Forces and potentials from energy bounds for ¹A′ and ³A″ in BeH₂⁴⁺ (isosceles triangle with apex angle 45°, R = 1.25 bohr)

Two electrons move in the continuum around fixed nuclei: Be and H(2) are each a distance R from H(1), at an angle of 45°, where R = 1.25. In atomic units Ĥ = h₁ + h₂ + 1/r₁₂, with h = −∇²/2 − 4/r_Be − 1/r_H(1) − 1/r_H(2). Energies omit the nuclear repulsion, 4/0.9567 + 1/1.25 + 4/1.25 ≈ 8.181. The point group is Cs, with Be at (0.31, 0, 0), H(1) at (−0.79, −0.60, 0) and H(2) at (−0.44, 0.60, 0). In each of the sectors ¹A′ (totally symmetric) and ³A″ (transforming like z), the levels are E₀ ≤ E₁ ≤ …, with each multiplet counted once. What does an enclosure of E₀ prove about the exact state?

Bounds are rounded outwards (lower ones and ρ down, upper ones up), and the factor 2λ + 2c − s is rounded up. Relative widths come from the printed numbers.

Certified lower bounds on the levels of h include −9.866 (1a′), −4.366 (2a′), −3.782 (3a′), −3.469 (1a″), −1.950 (2a″) and −1.874 (3a″). Their sums bound the levels of Ĥ, as the repulsion is positive. Bazley's projection, 1/r₁₂ ≥ (Q r₁₂ Q)⁻¹ with Q spanned by the pairs of 28 orbitals, restores part of it:

sector | some low configurations without repulsion | Bazley's E₀ ≥ | Bazley's E₁ ≥
¹A′ | (1a′)² −19.732, 1a′ 2a′ −14.232, 1a′ 3a′ −13.648 | −17.555 | −13.156
³A″ | 1a′ 1a″ −13.335, 1a′ 2a″ −11.816, 1a′ 3a″ −11.740 | −12.407 | −11.296

A normalized ψ of K correlated Gaussians has λ = ⟨Ĥ⟩ and r = (Ĥ − λ)ψ. Even with half its kinetic energy, h is certified to stay above −18.7. So with T the electrons' kinetic energy and any s > 0, Ĥ + c ≥ (T + s)/2 for c = 37.4 + s/2. Given ρ ≤ E₁ and μ ≥ ⟨r|(Ĥ + c)⁻¹|r⟩, the weighted Temple inequality bounds λ − E₀ by ε = μ(ρ + c)/(ρ − λ). Where Bazley's bound on E₀ is closer, ε is the distance to that. The part χ of ψ orthogonal to the exact state lies above ρ and has ⟨χ|Ĥ − E₀|χ⟩ ≤ ε, so ‖χ‖² ≤ b = ε/(ρ − λ) and ⟨χ|T|χ⟩ ≤ τ = 2ε + (2λ + 2c − s)b. By hydrogen's inequality ⟨χ|1/r|χ⟩ ≤ ‖χ‖‖∇χ‖, its 1/r₁₂ is at most √(bτ), and its Σ1/r over both electrons twice that. For an operator A ≥ 0, √⟨A⟩ obeys the triangle inequality, so the exact mean lies between the two values (√⟨ψ|A|ψ⟩ ± √⟨χ|A|χ⟩)², once the larger is divided by 1 − b. Each step is rounded outwards, with μ covering the rounding of λ, and each ± has one more unit in its last digit for the rounding of the root before it.

¹A′ has ρ = −13.156, s = 10 and c = 42.4. Some smaller bases give:

K | λ | μ | ε | b | τ | √(T in ψ) ± √τ | exact T
32 | −17.39438 | 0.00106 | 0.00732 | 0.00173 | 0.0839 | 3.685 ± 0.291 | [11.5, 15.9]
64 | −17.394781 | 0.000107 | 0.000739 | 0.000175 | 0.00849 | 3.6852 ± 0.0923 | [12.9, 14.3]
128 | −17.3948161 | 1.10×10⁻⁵ | 0.0000759 | 1.80×10⁻⁵ | 0.000873 | 3.6852 ± 0.0297 | [13.36, 13.81]

At K = 256 (41 s), λ = −17.3948193 and μ = 1.97×10⁻⁶. Rounding up, ε = 0.0000136, b = 0.0000136/4.2388193 = 3.21×10⁻⁶, τ = 2·0.0000136 + 40.02·3.21×10⁻⁶ = 0.000156 and √(bτ) = 2.24×10⁻⁵.

A | mean in ψ | its root ± √(bound in χ) | exact mean | relative width
T | 13.58098 | 3.6852 ± 0.0126 | [13.48, 13.68] | 1.5%
1/r₁₂ | 2.178321 | 1.47591 ± 0.00475 | [2.164, 2.193] | 1.3%
Σ1/r_Be | 7.336384 | 2.70858 ± 0.00671 | [7.300, 7.373] | 1.0%
Σ1/r_H(1) | 1.637997 | 1.27984 ± 0.00671 | [1.620, 1.656] | 2.2%
Σ1/r_H(2) | 2.170581 | 1.47329 ± 0.00671 | [2.150, 2.191] | 1.9%

³A″ has ρ = −11.296, s = 10 and c = 42.4. Some smaller bases give:

K | λ | μ | ε | b | τ | √(T in ψ) ± √τ | exact T
32 | −12.3942 | 0.00153 | 0.0128 | 0.0117 | 0.611 | 3.126 ± 0.783 | [5.4, 15.5]
64 | −12.39482 | 0.000302 | 0.00855 | 0.00779 | 0.407 | 3.126 ± 0.639 | [6.1, 14.3]
128 | −12.39493 | 6.51×10⁻⁵ | 0.00185 | 0.00169 | 0.0883 | 3.126 ± 0.299 | [7.9, 11.8]

At K = 256 (69 s), λ = −12.394957 and μ = 1.75×10⁻⁵. Rounding up, ε = 0.000496, b = 0.000496/1.098957 = 0.000452, τ = 2·0.000496 + 50.02·0.000452 = 0.0237 and √(bτ) = 0.00328.

A | mean in ψ | its root ± √(bound in χ) | exact mean | relative width
T | 9.7718 | 3.126 ± 0.155 | [8.8, 10.8] | 20%
1/r₁₂ | 0.87984 | 0.9380 ± 0.0574 | [0.77, 1.00] | 26%
Σ1/r_Be | 4.91706 | 2.2174 ± 0.0811 | [4.56, 5.29] | 15%
Σ1/r_H(1) | 1.50910 | 1.2285 ± 0.0811 | [1.31, 1.72] | 27%
Σ1/r_H(2) | 1.86928 | 1.3672 ± 0.0811 | [1.65, 2.10] | 24%

The total energy E is E₀ ∈ [λ − ε, λ] plus the centres' own [8.1810, 8.1811]. The virial theorem gives the force on a uniform stretch, −R dE/dR = E + ⟨T⟩:

state | E | E + ⟨T⟩ | dE/dR | the frame tends to
¹A′ | [−9.2139, −9.2137] | [4.2661, 4.4663] | [−3.58, −3.41] | expand
³A″ | [−4.2145, −4.2138] | [4.5855, 6.5862] | [−5.3, −3.6] | expand

The exact means are ordered (with overlapping ones in braces) as follows.
T: ³A″ < ¹A′
1/r₁₂: ³A″ < ¹A′
Σ1/r_Be: ³A″ < ¹A′
Σ1/r_H(1): {³A″, ¹A′}
Σ1/r_H(2): ³A″ < ¹A′